Is there a gap in a qutrit chain with the moves 01 ↔ 10 and 11 ↔ 20?

Each site of an infinite chain has the states |0⟩, |1⟩, |2⟩, and H = Σhᵢ, where hᵢ acts on 2 consecutive sites as P₁ + P₂ + P₃, with orthogonal projectors on
P₁: |01⟩ − 2|10⟩
P₂: |11⟩ − 2|20⟩
P₃: the span of |12⟩, |21⟩
Bound Δ, the infimum of the positive spectrum over all finite defects and domain walls between zero-energy states.

All bounds are rounded outwards (lower ones down, upper ones up). The percentage width comes from the printed bounds, as does the percentage after “at least”, which is rounded down.

The moves conserve the count N(1) + 2N(2). Up to period 3, the repeating patterns on which no term acts are 0 and 2.

Upper bounds. H maps a finite defect in such patterns only to other shapes and positions of it, and any positive level among these is at least Δ (z is the Bloch phase per step, tried at ±1). A search of hundreds of defects for low levels gave these examples:
- …222 021 222… and …222 1121 222… form a closed class, which stays in place. On it 5H = [[14,−2], [−2,21]]. Here the lowest level is (35 − √65)/10 ≤ 2.694.
- …222 0 222… and …222 11 222… form a closed class, which stays in place. On it 5H = [[4,−2], [−2,11]]. Here the lowest level is (15 − √65)/10 ≤ 0.6938.
- …000 1 000… only hops, in steps of 1. On it 5H = 5 − 2z − 2z⁻¹. At z = 1 this is 1/5.

On 3 sites, h₁+h₂ splits the strings on which it acts into connected classes:
001 010 100: [[1,−2,0], [−2,5,−2], [0,−2,4]]/5, eigenvalues 0, 3/5, 7/5
011 020 101 110 200: [[2,−2,−2,0,0], [−2,4,0,0,0], [−2,0,5,−2,0], [0,0,−2,5,−2], [0,0,0,−2,4]]/5, characteristic polynomial x(625x⁴ − 2500x³ + 3525x² − 2050x + 404), eigenvalues 0, 0.416, 0.863, 1.14, 1.58
012 102 (and 2 more with this spectrum): [[6,−2], [−2,4]]/5, characteristic polynomial 5x² − 10x + 4, eigenvalues (5 − √5)/5, (5 + √5)/5
021 (and 2 more with this spectrum): 1
111 120 201 210: [[2,−2,−2,0], [−2,9,0,0], [−2,0,5,−2], [0,0,−2,9]]/5, characteristic polynomial (x − 1)(x − 2)(5x² − 10x + 1), eigenvalues (5 − 2√5)/5, 1, (5 + 2√5)/5, 2
121 (and 1 more with this spectrum): 2

A short certificate, checked exactly, is M = 0.47{h₁,h₂} + 0.35{h₂,h₃} + 0.18{h₃,h₄} + 0.6{h₁,h₃} + 0.4{h₂,h₄} + {h₁,h₄} + ΣᵢΣ_P aᵢ(P) Pᵢ ≥ 0, where h = ΣP:
projector | a₁, a₂, a₃, a₄ | 1 − Σa
P₁ | 0.2, 0.37, 0.24, 0.06 | 0.13
P₂ | 0.3, 0.17, 0.25, 0.15 | 0.13
P₃ | 0.11, 0.35, 0.35, 0.06 | 0.13
The anticommutators have total weight 1 at each distance up to 3, as in H², and farther terms commute and have products ≥ 0. So the translates of M add up to at most H² − 0.13H, and Δ ≥ 0.13.

Lower bounds. Let εₘ be the least nonzero level of m consecutive terms with open ends. Terms more than 1 apart commute, so their products are ≥ 0, and ‖h‖ ≤ 1. Squaring the block and adding its translates, as Knabe did, then gives Δ ≥ (mεₘ − 1)/(m − 1), which no length below makes positive. More flexibly, a semidefinite program makes Σᵢⱼhᵢhⱼ/(m − |i − j|) − γΣhᵢ/m + Y⊗1 − 1⊗Y ≥ 0 on the block, where Y acts on the excited states of m − 1 terms, within each class of strings that they connect. Over all translates Y cancels and only distant products are missing, so H² ≥ γH and Δ ≥ γ.
m | largest matrix | εₘ ≥ | in the class of | unknowns in Y | γ | seconds
2 | 5 | 0.1055 | 111 | 4 | fails (≈ −0.30) | 0.02
3 | 12 | 0.0851 | 0111 | 37 | 0.1938 | 0.1
4 | 30 | 0.0792 | 00111 | 240 | 0.199999 | 0.3
5 | 76 | 0.0774 | 000111 | – | not run | 0.09
6 | 196 | 0.0768 | 0000111 | – | not run | 0.2

What mattered at m = 4. Each version of that inequality is limited by a worst block state (uncertified), whose products at distance 0, 1, … add up to about the best γ, in units of its energy. With Y = 0 it has 1, 9, 50, 40% of its energy on successive terms, whereas Y forces equal shares.
version | % of its energy in the leading parts of h | products by distance | γ
Y = 0 | P₃: 49, P₂: 33, P₁: 18 | 1.000, −1.251, 0.042, 0.002 | none
no products beyond distance 1 | P₁: 89, P₂: 11 | 1.000, −0.853 | 0.147
full | P₁: 100 | 1.000, −0.800, ≈0, ≈0 | 0.199999

So 0.199999 ≤ Δ ≤ 1/5, a width of under 0.001% of the upper bound. The level ε₆ ≤ 0.0769, with <1, <1, 2, 9, 50, 39% of its energy on successive terms, lies at least 61% below Δ: the ends put it inside the bulk gap.